Electron capture from hydrogen (n = 2) into S¹⁵⁺ (n = 18)

An electron in ℝ³ has H = −½Δ − 16/r_A − 1/r_B in atomic units, with A and B fixed R apart. In ξ = (r_A+r_B)/R and η = (r_B−r_A)/R, the level 18vσ of SH¹⁶⁺ has axial angular momentum m = 0, one node in ξ and 16 nodes in η, and 19wσ has one more in η (the names are those of the united atom). How close do their energies E come for 43 ≤ R ≤ 55?

Bounds are rounded outwards (lower ones down, upper ones up). Percentages and the tables' bounds on the gap come from the printed numbers.

A's n = 18 parabolic state with n₁ = 1, n₂ = 16 has E ≈ −32/81 − 1/R − 405/(16R²) − 649.9/R³, and B's n = 2 state with n₂ = 0 has E ≈ −1/8 − 16/R + 48/R² − 96/R³. To order 1/R these uncertified curves meet at 15/(175/648) = 55.5, and with all their terms at 49.2. Their combinations have 16 + 0 = 16 or 17 nodes in η.

With E = −2p²/R², 2r_Ar_B(H−E) is the sum of X = −∂(ξ²−1)∂ + p²(ξ²−1) − 17Rξ on ξ > 1 and Y = −∂(1−η²)∂ + p²(1−η²) − 15Rη on |η| < 1. Both levels use X's second eigenvalue α, with Y's 17th or 18th β. Those never coincide, so 18vσ and 19wσ can't cross. As α + β grows with p and vanishes at a level, the level is above a trial energy exactly when α + β > 0 there. On Laguerre and Legendre series, X and Y are diagonal plus a sum of squares. Dropping the squares beyond a cut gives exact floors under α and β, and zeroing the coefficients beyond it gives ceilings.
At R = 48.4 and p = 22.68, 18vσ has α ≤ −747.9 and β ≤ 747.2, so α + β ≤ −0.7, and 19wσ has α ≥ −748.0 and β ≥ 748.6, so α + β ≥ 0.6. In Y, 514.4(1−η²) − 726.0η crests at η = −0.71 with the value 770.6, 23.4 above 18vσ's β ≈ 747.2, so the electron has to tunnel from B to A.

At 48.4, cuts at N Laguerre and L Legendre terms give:
N | L | 18vσ | 19wσ | apart by at least | time
4 | 33 | [−0.758, −0.437] | [−0.656, −0.408] | overlap | 20 ms
5 | 36 | [−0.538, −0.438] | [−0.484, −0.426] | overlap | 20 ms
5 | 39 | [−0.4476, −0.4393] | [−0.4451, −0.4358] | overlap | 30 ms
6 | 42 | [−0.44055, −0.44009] | [−0.43826, −0.43785] | 0.00183 | 30 ms
6 | 46 | [−0.44025, −0.44018] | [−0.43803, −0.43793] | 0.00215 | 30 ms
7 | 46 | [−0.44020, −0.44018] | [−0.43795, −0.43794] | 0.00223 | 30 ms

From 43 to 55 the two trade places. The last column has each one's probability (uncertified) of being on B's side of the crest in Y's potential.
R | 18vσ | 19wσ | gap ≤ | on B
43 | [−0.477, −0.476] | [−0.453, −0.452] | 0.025 | 0.93, 0.09
47.5 | [−0.4452, −0.4451] | [−0.4407, −0.4406] | 0.0046 | 0.87, 0.13
48 | [−0.4422, −0.4421] | [−0.4394, −0.4393] | 0.0029 | 0.73, 0.26
48.4 | [−0.440188, −0.440187] | [−0.437944, −0.437943] | 0.00225 | 0.43, 0.56
48.8 | [−0.4389, −0.4388] | [−0.4361, −0.4360] | 0.0029 | 0.15, 0.84
49.5 | [−0.4372, −0.4371] | [−0.4321, −0.4320] | 0.0052 | 0.03, 0.96
55 | [−0.429, −0.428] | [−0.403, −0.402] | 0.027 | <0.01, 0.99

A table says nothing between its rows, but the product RE falls as R grows, by the virial theorem. So on a stretch [x, y] the gap is at least (y × 19wσ's floor at y − x × 18vσ's ceiling at x)/y. For instance,
on [52, 55], (52×0.432 − 55×0.403)/55 ≥ 0.00543;
on [50.5, 52], (50.5×0.435 − 52×0.418)/52 ≥ 0.00445;
on [49.63, 50.5], (49.63×0.4369 − 50.5×0.4263)/50.5 ≥ 0.00307;
on [48.45, 48.56], (48.45×0.43998 − 48.56×0.43725)/48.56 ≥ 0.00173;
on [48.34, 48.45], (48.34×0.44044 − 48.45×0.43774)/48.45 ≥ 0.00170;
on [48.21, 48.34], (48.21×0.44106 − 48.34×0.43819)/48.34 ≥ 0.00168;
on [44.2, 46.3], (44.2×0.4679 − 46.3×0.4436)/46.3 ≥ 0.00307;
on [43, 44.2], (43×0.476 − 44.2×0.45)/44.2 ≥ 0.0130.
16 stretches prove a gap of at least 0.00150, 31 stretches (1.2 s) prove 0.00210, and 53 stretches (2.4 s) prove 0.00220. So the least gap is in [0.00220, 0.00225], which fixes it to 2.3%; its top end is 1.8% of hydrogen's n = 2 binding energy.

The slopes of the two series differ by 15/R² − 147/R³ − 1662/R⁴ = 0.00480 at R = 48.4. With that, Landau–Zener theory (no bound) gives even odds of capture in one passage at the radial speed π(0.00225)²/(2 ln 2 × 0.00480) = 0.0024.